Coupled CH₃ tops in 3,4-dimethylpyridine

In 3,4-dimethylpyridine (SMILES Cc1ccncc1C), top 1 is a CH₃ on C and top 2 a CH₃ on C, with top 1 nearer to the N atom. Let φᵢ be top i's angle from the potential's minimum, right-handed about the bond that points out to it. With pᵢ = −i∂/∂φᵢ, yᵢ = 1 − cos 3φᵢ and sᵢ = sin 3φᵢ, the model on the torus is, in cm⁻¹,

H = 5.4p₁² + 5.4p₂² + 0.11p₁p₂ + 234y₁ + 196y₂ + 30y₁y₂ − 45s₁s₂.

The potential was fitted to MP2/def2-TZVP energies of relaxed structures (rms error 7 cm⁻¹), and the kinetic terms come from the moments of inertia; the rounded numbers define H. Each pᵢ is conserved modulo 3. Let E(σ₁,σ₂) be the lowest level with pᵢ ≡ σᵢ, and bound E(0,0), E(1,0), E(0,1), E(1,1) and E(1,−1) well enough to order them. All claims are about this model, not about experiment.

Bounds, including derived ones and the separated tops' levels, are rounded outwards (lower ones down, upper ones up), unless marked ≈. The percentage comes from the printed numbers.

First separate the tops, using 0.11p₁p₂ ≥ −0.055(p₁² + p₂²), 30y₁y₂ ≥ 0 and −45s₁s₂ ≥ −22.5(s₁² + s₂²). Then H ≥ h₁ + h₂, with h₁ = 5.345p₁² + 234y₁ − 22.5s₁² and h₂ = 5.345p₂² + 196y₂ − 22.5s₂². Plane waves with a bounded tail give their two lowest levels from below: h₁ has 66.115 and 194.858 for σ = 0, and 66.12 and 194.68 for σ = ±1; h₂ has 59.332 and 175.165 for σ = 0, and 59.346 and 174.778 for σ = ±1. The sum of the two tops' lowest levels bounds a sector's lowest level. The smaller sum with one top excited, β, bounds its next level.

sector | separable bound | β
(0,0) | 125.447 | 241.28
(1,0) | 125.452 | 241.285
(0,1) | 125.461 | 240.893
(1,1) | 125.466 | 240.898
(1,−1) | 125.466 | 240.898

Against the upper bound E(0,0) ≤ 138.336750 found below, this is 12.9 too low (9.3% of E(0,0), in 400 ms), whereas the product state closest to the last Ritz vector below gives E(0,0) ≤ 138.89, 0.55 higher. Switching on one coupling at a time (uncertified), 0.11p₁p₂ moves the level by −0.0017 and leaves a slack of 0.67; 30y₁y₂ moves the level by 0.84 and leaves a slack of 0.84; −45s₁s₂ moves the level by −0.51 and leaves a slack of 11.

In waves with pᵢ = σᵢ + 3kᵢ, the diagonal is the kinetic energy plus 460, and the elements for a step in (p₁, p₂) are −132 for ±(3, 0), −113 for ±(0, 3), 18.75 for ±(3, 3) and −3.75 for ±(3, −3). Keep |kᵢ| ≤ M. The Ritz vector's mean and variance, evaluated exactly, go into Temple's inequality with β. In the table it first beats the separable bound at M = 2, where it is 140.48 − 1177.1/(241.28 − 140.48) ≈ 128.8 for E(0,0). Differences between sectors are taken before the levels' bounds are rounded.

M | E(0,0) | E(1,0) − E(0,0) | E(0,1) − E(0,0) | E(1,1) − E(1,−1) | time
1 | [13, 173] | [−168, 163] | [−168, 163] | [−183, 183] | 9 ms
2 | [128, 141] | [−14, 13] | [−13, 13] | [−16, 16] | 20 ms
3 | [137.92, 138.39] | [−0.7, 0.6] | [−0.6, 0.5] | [−0.9, 0.9] | 40 ms
4 | [138.3300, 138.3373] | [−0.010, 0.013] | [0.001, 0.019] | [−0.017, 0.017] | 60 ms
5 | [138.336700, 138.336753] | [0.00417, 0.00436] | [0.01064, 0.01078] | [−0.00016, 0.00016] | 90 ms
6 | [138.336749, 138.336750] | [0.0042995, 0.0043004] | [0.010720, 0.010721] | [−8×10⁻⁷, 7×10⁻⁷] | 100 ms
7 | [138.336749, 138.336750] | [0.0043001, 0.0043002] | [0.010720, 0.010721] | [−2.68×10⁻⁸, −2.32×10⁻⁸] | 300 ms
8 | [138.336749, 138.336750] | [0.0043001, 0.0043002] | [0.010720, 0.010721] | [−2.4997×10⁻⁸, −2.4990×10⁻⁸] | 200 ms

The sign of E(1,0) − E(0,0) is fixed at M = 5, the sign of E(0,1) − E(0,0) is fixed at M = 4 and the sign of E(1,1) − E(1,−1) is fixed at M = 7. The last row's bounds also put E(0,1) − E(1,0) in [0.0064202, 0.0064203] and E(1,1) − E(0,1) in [0.0043006, 0.0043007], so the order in 3,4-dimethylpyridine is E(0,0) < E(1,0) < E(0,1) < E(1,1) < E(1,−1). The splitting E(1,0) − E(0,0) is 128.91 to 128.92 MHz. For independent tops the splittings would add; here the mean of E(1,±1) departs from that by an amount in [5.31×10⁻⁷, 5.32×10⁻⁷]. Alone, and uncertified, 0.11p₁p₂ would make E(1,1) − E(1,−1) equal to 1.6×10⁻⁷, and −45s₁s₂ to 6.4×10⁻⁹.

Gaps and ratios use the printed bounds unless stated. Intermediate decimals and uncertified values are each rounded from full precision. The conclusions use the row M = 8.